Blume–Emery–Griffiths model on the checkerboard lattice, with J₁, J₂, J₂′, J₄, K₁ and D

The infinite checkerboard lattice consists of the integer points (x, y) with x + y odd, with metric R² = x² + y². Only symmetries that also keep the grid of points with x and y both even count. Each site has a spin S = 0 or ±1, and H = Σ J SᵢSⱼ + Σ K Sᵢ²Sⱼ² + Σ D Sᵢ², counting each pair once, with couplings labelled by symmetry class.

class | R² | example | pairs per site
1 | 2 | (1,0) to (0,1) | 2
2 | 4 | (−1,0) to (1,0) | 1
2′ | 4 | (0,1) to (2,1) | 1
4 | 10 | (3,0) to (0,1) | 4

Bound the ground-state energy per site, E₀, for (J₁, J₂, J₂′, J₄, K₁, D) = (−10, −3, −2, 2, 2, 12), (20, 9, −3, −2, 4, 11), (5, 5, 5, 2, −4, 3) and (5, 2, 2, −1, 4, 1).

With spatial averages Q = ⟨S²⟩, C = ⟨SᵢSⱼ⟩ and X = ⟨Sᵢ²Sⱼ²⟩, the energy per site is E = 2J₁C₁ + J₂C₂ + J₂′C₂′ + 4J₄C₄ + 2K₁X₁ + DQ. An inequality that holds in every state of a small cluster can be averaged over all the cluster's symmetry images. That makes it a linear constraint on these moments in any configuration, periodic or not. Below, a, b, c, … are the values on a cluster's sites, in order, and brackets give the classes of their pairs. Each step adds a constraint that the last optimum violates, and minimizes E again. The steps were picked from a wider search, with the final certificate known.

For (−10, −3, −2, 2, 2, 12), E = 12Q − 20C₁ − 3C₂ − 2C₂′ + 8C₄ + 4X₁. Term by term, E ≥ −33 at the moments (Q, C₁, C₂, C₂′, C₄, X₁) = (0, 1, 1, 1, −1, 0).
On the pair a (1,0), b (0,1) [in class 1], the integer N = a−b has ⟨N⟩ = 0 and ⟨N²⟩ = 2Q − 2C₁, so N(N−1) ≥ 0 gives L₁ = Q − C₁ ≥ 0. It was −1 at the last optimum; now linear programming gives E ≥ −21 at (1, 1, 1, 1, −1, 0).
On the sites of L₁, −ab + a²b² ≥ 0 in all 3² states, so L₂ = −C₁ + X₁ ≥ 0. It was −1; now E ≥ −17 at (1, 1, 1, 1, −1, 1).
On the triangle a (1,0), b (3,0), c (0,1) [ac in class 1; ab in 2; bc in 4], a² + c² − ab − ac + bc − a²c² ≥ 0 in all 3³ states, so L₃ = 2Q − C₁ − C₂ + C₄ − X₁ ≥ 0. It was −2; now E ≥ −11 at (1, 1, −1, 1, −1, 1).
On (1,0), (−2,1), (0,1) [ac in 1; bc in 2′; ab in 4], a² + c² + ab − ac − bc − a²c² ≥ 0 in all 3³ states, so L₄ = 2Q − C₁ − C₂′ + C₄ − X₁ ≥ 0. It was −2; now E ≥ −7 at (1, 1, −1, −1, −1, 1).
On the square a (1,0), b (0,1), c (2,1), d (1,2) [ab, ac, bd, cd in 1; ad, bc in 2′], N = a−b−c+d has ⟨N⟩ = 0 and ⟨N²⟩ = 4Q − 8C₁ + 4C₂′, so N(N−1) ≥ 0 gives L₅ = Q − 2C₁ + C₂′ ≥ 0. It was −2; now E ≥ −4 at (1, 1/2, 0, 0, −1, 1/2).
On a (0,−1), b (1,0), c (3,0), d (0,1), add these lines, whose means follow the arrows:
  4b² + 2c² + a² + d² → 8Q
  −7(ab + bd) → −14C₁
  4ad − 8bc → −4C₂
  5(ac + cd) → 10C₄
  a²b² + b²d² → 2X₁
Over 3⁴ states the least sum is −2, so L₆ = 1 + 4Q − 7C₁ − 2C₂ + 5C₄ + X₁ ≥ 0. It was −3; now E ≥ −11/5 at (1, 4/5, 3/5, 3/5, 1/5, 4/5).
On a (0,−1), b (1,0), c (3,0), d (0,1) [ab, bd in 1; ad, bc in 2; ac, cd in 4], 2b² − 2ab + ac + ad − 2bc − 2bd + cd ≥ −1 in all 3⁴ states, so L₇ = 1 + 2Q − 4C₁ − C₂ + 2C₄ ≥ 0. It was −2/5; now E ≥ −5/3 at (2/3, 1/2, 1/3, 1/3, 0, 1/2).
The certificate is E + 5/3 = (22/3)L₂ + L₃ + (8/3)L₄ + (2/3)L₅ + (1/3)L₆ + (4/3)L₇, in which no term is negative. From above, a search of periodic cells suggests S = −1 where x − y ≡ 1, 3 mod 12; S = +1 for 7, 9; otherwise S = 0 (12-site cell). Per cell SᵢSⱼ sums to 12 over 24, 4 over 12, 4 over 12 and 0 over 48 pairs, which matches the optimum, so E₀ = −5/3.
Relative to the ordering energy (a uniformly random configuration’s energy minus this one’s), 88/9 + 5/3 = 103/9, the gap went 274%, 169%, 134%, 82%, 47%, 20%, 4.7%, 0, and dropping one constraint reopens it to 47% (L₂), 5.8% (L₃), 23% (L₄), 2.9% (L₅), 5.8% (L₆) or 4.7% (L₇). For general couplings the multipliers are (6K₁ + 2D − 2J₂ − 2J₂′ − 12J₄)/3 on L₂, (J₁ − 2J₂ − 4J₄ + K₁ + D)/2 on L₃, (2J₂ − J₂′ + D)/3 on L₄, (2J₂ + 2J₂′ + D)/3 on L₅, (3J₁ + 2J₂ + 2J₂′ + 12J₄ + 3K₁ + D)/6 on L₆ and (−9J₁ − 4J₂ − 4J₂′ − 12J₄ − 9K₁ − 5D)/6 on L₇. Varying J₄ alone, the proof holds for 11/6 ≤ J₄ ≤ 5/2. Below 11/6 the structure is beaten by S = −1 everywhere, with moments (1, 1, 1, 1, 1, 1).

For (20, 9, −3, −2, 4, 11), E = 11Q + 40C₁ + 9C₂ − 3C₂′ − 8C₄ + 8X₁. With L₁ to L₇, E ≥ −60 at (0, −1, −1, 1, 1, 0).
On (3,0), (0,1) [in class 4], (a−b)(a−b−1) ≥ 0 gives L₈ = Q − C₄ ≥ 0. It was −1; now E ≥ −52 at (0, −1, −1, 1, 0, 0).
On (0,1), (2,1) [in class 2′], (a−b)(a−b−1) ≥ 0 gives L₉ = Q − C₂′ ≥ 0. It was −1; now E ≥ −49 at (0, −1, −1, 0, 0, 0).
On the sites of L₁, ab + a²b² ≥ 0 in all 3² states, so L₁₀ = C₁ + X₁ ≥ 0. It was −1; now E ≥ −41 at (0, −1, −1, 0, 0, 1).
On the sites of L₁, a² + b² − 2a²b² ≥ 0 in all 3² states, so L₁₁ = Q − X₁ ≥ 0. It was −1, but (1, −1, −1, 1, 1, 1) still reaches −41.
On the sites of L₄, b² + c² − ab + ac − 2bc ≥ 0 in all 3³ states, so L₁₂ = 2Q + C₁ − 2C₂′ − C₄ ≥ 0. It was −2; now E ≥ −38 at (1, −1, −1, 0, 1, 1).
On the square a (0,−1), b (−1,0), c (1,0), d (0,1), add:
  a² + b² + c² + d² → 4Q
  2(ab + ac + bd + cd) → 8C₁
  2(ad + bc) → 4C₂
Over 3⁴ states the least sum is 0, so L₁₃ = Q + 2C₁ + C₂ ≥ 0. It was −2; now E ≥ −20 at (1, −1, 1, 0, 1, 1).
On a (1,0), b (−2,1), c (0,1), d (2,1), e (1,2), add:
  4c² − (a² + e²) − 2d² → 0
  7(ac + ce) + 2(ad + de) → 18C₁
  4ae + 2cd − 6bc → 0, in class 2′
  −3(ab + be) → −6C₄
  2(a²d² + d²e²) + a²c² + c²e² → 6X₁
Over 3⁵ states the least sum is −6, so L₁₄ = 1 + 3C₁ − C₄ + X₁ ≥ 0. It was −2; now E ≥ −15/2 at (1, 0, −1, 1/2, 1, 0).
On the sites of L₁, −a² − b² + a²b² ≥ −1 in all 3² states, so L₁₅ = 1 − 2Q + X₁ ≥ 0. It was −1; now E ≥ −7 at (3/5, −1/5, −1/5, 1/5, 3/5, 1/5).
The certificate is E + 7 = L₁₀ + (3/2)L₁₂ + 9L₁₃ + (13/2)L₁₄ + (1/2)L₁₅. Take S = −1 where x ≡ 0 mod 2; otherwise S = +1 (2-site cell). Per cell SᵢSⱼ sums to −4 over 4, 2 over 2, 2 over 2 and −8 over 8 pairs, and the moments are (1, −1, 1, 1, −1, 1), so E₀ = −7.
Relative to the ordering energy, 98/9 + 7 = 161/9, the gap went 296%, 252%, 235%, 190%, 190%, 173%, 73%, 2.8%, 0, and dropping one constraint reopens it to 2.8% (L₁₀), 7.5% (L₁₂), 101% (L₁₃), 73% (L₁₄) or 2.8% (L₁₅).

For (5, 5, 5, 2, −4, 3), E = 3Q + 10C₁ + 5C₂ + 5C₂′ + 8C₄ − 8X₁. With L₁ to L₁₅, E ≥ −23 at (1, −1, 1, −1, −1, 1).
On (1,0), (0,1), (2,1) [ab, ac in 1; bc in 2′], 2a² + b² + c² + 2ab + 2ac + 2bc − a²b² − a²c² ≥ 0 in all 3³ states, so L₁₆ = 2Q + 2C₁ + C₂′ − X₁ ≥ 0. It was −2, but (1, 0, −1, −1, −1, 1) still reaches −23.
On (0,−1), (3,0), (0,1) [ac in 2; ab, bc in 4], ab + ac + bc ≥ −1 in all 3³ states, so L₁₇ = 1 + C₂ + 2C₄ ≥ 0. It was −2; now E ≥ −15 at (1, 0, −1, −1, 0, 1).
The certificate is E + 15 = L₁₃ + 4L₁₆ + 4L₁₇ + 6(1 − Q) + (1 + C₂′) + 4(1 − X₁). Take S = −1 where x + y ≡ 1 mod 4; otherwise S = +1 (4-site √2×√2 cell). Per cell SᵢSⱼ sums to 0 over 8, −4 over 4, −4 over 4 and 0 over 16 pairs, which matches the optimum, so E₀ = −15.
Relative to the ordering energy, −14/9 + 15 = 121/9, the gap went 60%, 60%, 0, and dropping one constraint reopens it to 60% (L₁₆) or 60% (L₁₇). Dropping just L₁₃ costs nothing. The simpler choice of S = −1 where x ≡ 0 mod 2; otherwise S = +1 (2-site cell) has moments (1, −1, 1, 1, −1, 1), so the certificate's nonzero term is 1 + C₂′ = 2, and it lies 2 above the lower bound.

For (5, 2, 2, −1, 4, 1), E = Q + 10C₁ + 2C₂ + 2C₂′ − 4C₄ + 8X₁. With L₁ to L₁₇, E ≥ −37/9 at (5/9, −1/9, −1/3, −7/9, 5/9, 1/9).
On (1,0), (−2,1), (1,2) [ac in 2′; ab, bc in 4], (a−2b+c)(a−2b+c−1) ≥ 0 gives L₁₈ = 3Q + C₂′ − 4C₄ ≥ 0. It was −4/3; now E ≥ −25/9 at (5/9, −1/9, −1/3, −7/9, 2/9, 1/9).
On the sites of L₁₈, a² + c² − ab + 2ac − bc ≥ 0 in all 3³ states, so L₁₉ = Q + C₂′ − C₄ ≥ 0. It was −4/9; now E ≥ −31/14 at (9/14, −2/7, −1/14, −3/14, 3/7, 2/7).
On the sites of L₁₈, a² + 2b² + c² − 3ab + 2ac − 3bc ≥ 0 in all 3³ states, so L₂₀ = 2Q + C₂′ − 3C₄ ≥ 0. It was −3/14; now E ≥ −2 at (1/2, 0, −1/2, −1/4, 1/4, 0).
On the sites of L₁₇, a² + c² − ab + 2ac − bc ≥ 0 in all 3³ states, so L₂₁ = Q + C₂ − C₄ ≥ 0. It was −1/4, but (4/7, −1/7, −2/7, −2/7, 2/7, 1/7) still reaches −2.
On a (1,−2), b (0,−1), c (−1,0), d (1,0), e (−2,1), f (0,1), g (2,1), k (1,2), add:
  2(d² + f²) − 2(b² + c²) → 0
  3df + 2(bc + bd + cf) + dg + fk + gk → 12C₁
  2(bf + cd) → 4C₂
  2(dk + fg) → 4C₂′
  −2(af + ag + de + ek) → −8C₄
  2(a²b² + b²c² + c²e²) + d²g² + f²k² + g²k² − d²f² → 8X₁
Over 3⁸ states the least sum is −4, so L₂₂ = 1 + 3C₁ + C₂ + C₂′ − 2C₄ + 2X₁ ≥ 0. It was −2/7; now E ≥ −14/9 at (4/9, −1/9, −2/9, −2/9, 2/9, 1/9).
The certificate is E + 14/9 = (44/9)L₁₀ + (2/9)L₁₃ + (1/3)L₁₉ + (1/9)L₂₀ + (2/9)L₂₁ + (14/9)L₂₂. Take S = −1 at (3,0), (0,1), (2,3), (−1,4); S = +1 at (−1,0), (2,1), (0,3), (3,4); otherwise S = 0, with periods (6,0), (0,6) (18-site 3×3 cell). Per cell SᵢSⱼ sums to −4 over 36, −4 over 18, −4 over 18 and 16 over 72 pairs, which matches the optimum, so E₀ = −14/9.
Relative to the ordering energy, 38/9 + 14/9 = 52/9, the gap went 44%, 21%, 11%, 7.7%, 7.7%, 0, and dropping one constraint reopens it to 24% (L₁₀), 0.77% (L₁₃), 1.1% (L₁₉), 0.27% (L₂₀), 0.77% (L₂₁) or 7.7% (L₂₂). As C₄ = 2/9 + (4/9)L₁₀ + (1/9)L₁₃ + (2/3)L₁₉ − (4/9)L₂₀ + (1/9)L₂₁ − (2/9)L₂₂, any configuration within ε of E₀ has 2/9 − 4ε ≤ C₄ ≤ 2/9 + 2ε.

The searches whose results were kept took 0.8 s.